Quantum bond vibrations in a C₂₀H₁₄ skeleton with two five-membered rings and two eight-membered rings

In a Su–Schrieffer–Heeger model without Coulomb terms, 20 π electrons in all, each of spin ½, move on 20 carbon atoms, bonded along 1–2–3–4–5–6–7–8–1, 5–11–10–9–6, 9–17–16–15–14–13–12–10, 13–20–19–18–14. The one-electron matrix h has −t on each of the 23 bonds, and each t is the coordinate of its own untruncated oscillator, with the potential (t − 1)²/κ and the quantum ω. In units of an unstrained bond's hopping, κ = 1 and ω = 0.05. Enclose the ground energy E, counted from the free oscillators' zero-point energy.

Bounds are rounded outwards (lower ones down, upper ones up), and both terms of a bond's energy are rounded so as to lower it. The tables' gaps come from the printed numbers.

At t = 1, det(x + h) = (x − 1)(x¹⁹ + x¹⁸ − 22x¹⁷ − 22x¹⁶ + 199x¹⁵ + 195x¹⁴ − 961x¹³ − 901x¹² + 2689x¹¹ + 2339x¹⁰ − 4409x⁹ − 3403x⁸ + 4047x⁷ + 2581x⁶ − 1824x⁵ − 860x⁴ + 286x³ + 108x² − 5x − 1). The occupied Hückel levels are −2.474, −2.226, −1.818, −1.620, −1.455, −1.346, −1.000, −0.758, −0.531, −0.111, which give −26.678. A Lewis structure that doubles 1–8, 2–3, 4–5, 6–7, 9–17, 10–11, 12–13, 14–18, 15–16, 19–20, at t = 2, gives E ≤ −10·3 = −30.

At any geometry the electrons' energy is at least −tr|X|, with X = h − μ, and tr|X| ≤ tr(A + XA⁻¹X)/2 for every matrix A > 0. That is quadratic in the t's, so H lies above a set of softened harmonic oscillators. For μ = 0 and a diagonal A, each atom adds −A/2. A bond gains −ct², with c the mean of 1/A on its two atoms, and its ground energy is −c/(1 − κc) + (ω/2)(√(1 − κc) − 1).
A = 2.5, as in McClelland's bound, gives E ≥ −20·1.25 − 23(0.6667 + 0.0057) = −40.4652. Better, take A = 2.4 on the 14 atoms with two bonds and 2.8 on the six atoms with three bonds:
nine bonds of type 2–2: c = 5/12, 1 − κc = 7/12, energy −0.7143 − 0.006
ten bonds of type 2–3: c = 65/168, 1 − κc = 103/168, energy −0.6311 − 0.0055
four bonds of type 3–3: c = 5/14, 1 − κc = 9/14, energy −0.5556 − 0.005
So E ≥ −(14·2.4 + 6·2.8)/2 − 9·0.7203 − 10·0.6366 − 4·0.5606 = −40.2911.

From above, relaxing the bonds to t = 1 + κp, with p the bond order, moves the levels to −3.82, −3.46, −2.91, −2.66, −2.39, −2.10, −1.60, −1.26, −0.86, −0.53, at an elastic cost of 8.323. From the unrounded levels, that determinant gives E ≤ −34.835, and mixing in states with one phonon and one electron–hole pair gives E ≤ −34.889 (60 ms). The unrounded levels' HOMO–LUMO gap goes from 0.196 to 0.881. The tables give upper minus lower bound relative to the upper bound's gain over Hückel, here 8.211. The choice A = |X|, with μ at the Fermi level, makes the inequality exact at one geometry. At the relaxed one its diagonal is 2.12, 2.10, 2.13, 2.09, 2.38, 2.28, 2.10, 2.10, 2.34, 2.40, 2.01, 1.97, 2.39, 2.38, 2.00, 2.14, 2.03, 2.05, 2.15, 2.02. The first two rows are worked above, and the last bound is a separate certificate with a full matrix A.
A | E ≥ | gap
a number | −40.4652 | 68%
by number of bonds | −40.2911 | 66%
|X| with every t ≈ 1.58 | no bound: the oscillators are unstable | undefined
|X| at the relaxed geometry | no bound: the oscillators are unstable | undefined
optimized (0.6 s) | −35.133 | 3.0%

The optimized A leaves frequencies of 0.08 to 0.80 times ω. Against the determinant it loses 0.298, 7.0% of that in the potential's minimum and 93.0% in zero-point energy, while the phonon admixture gains 0.054. Uncertified:
bonds | Hückel p | relaxed t | mean t in the lower bound
1–2 | 0.76 | 1.87 | 1.80
1–8 | 0.49 | 1.36 | 1.43
2–3 | 0.49 | 1.36 | 1.41
3–4 | 0.78 | 1.88 | 1.82
4–5 | 0.42 | 1.33 | 1.38
5–6 | 0.48 | 1.47 | 1.45
5–11 | 0.66 | 1.73 | 1.69
6–7 | 0.45 | 1.36 | 1.43
6–9 | 0.59 | 1.66 | 1.60
7–8 | 0.76 | 1.86 | 1.79
9–10 | 0.40 | 1.35 | 1.37
9–17 | 0.55 | 1.51 | 1.55
10–11 | 0.54 | 1.51 | 1.53
10–12 | 0.63 | 1.69 | 1.64
12–13 | 0.55 | 1.52 | 1.56
13–14 | 0.41 | 1.36 | 1.37
13–20 | 0.61 | 1.67 | 1.61
14–15 | 0.59 | 1.66 | 1.59
14–18 | 0.56 | 1.53 | 1.57
15–16 | 0.62 | 1.57 | 1.62
16–17 | 0.67 | 1.73 | 1.66
18–19 | 0.68 | 1.72 | 1.66
19–20 | 0.62 | 1.58 | 1.63

one change | range of relaxed t | E ≥, relaxed A | E ≥, optimized A | E ≤ | gap
ω = 0.03 | as above | unstable | −35.021 | −34.868 | 1.9%
ω = 0.3 | as above | unstable | −36.362 | −35.112 | 15%
ω = 0.5 | as above | unstable | −37.216 | −35.255 | 23%
ω = 1 | as above | unstable | −39.106 | −35.537 | 40%
κ = 0.1 | 1.04 to 1.08 | −27.528 | −27.526 | −27.488 | 4.7%
κ = 0.2 | 1.08 to 1.16 | −28.373 | −28.370 | −28.301 | 4.3%
κ = 0.3 | 1.12 to 1.24 | −29.216 | −29.212 | −29.115 | 4.0%
κ = 1.2 | 1.39 to 2.06 | unstable | −36.859 | −36.568 | 2.9%
κ = 1.5 | 1.46 to 2.35 | unstable | −39.503 | −39.138 | 2.9%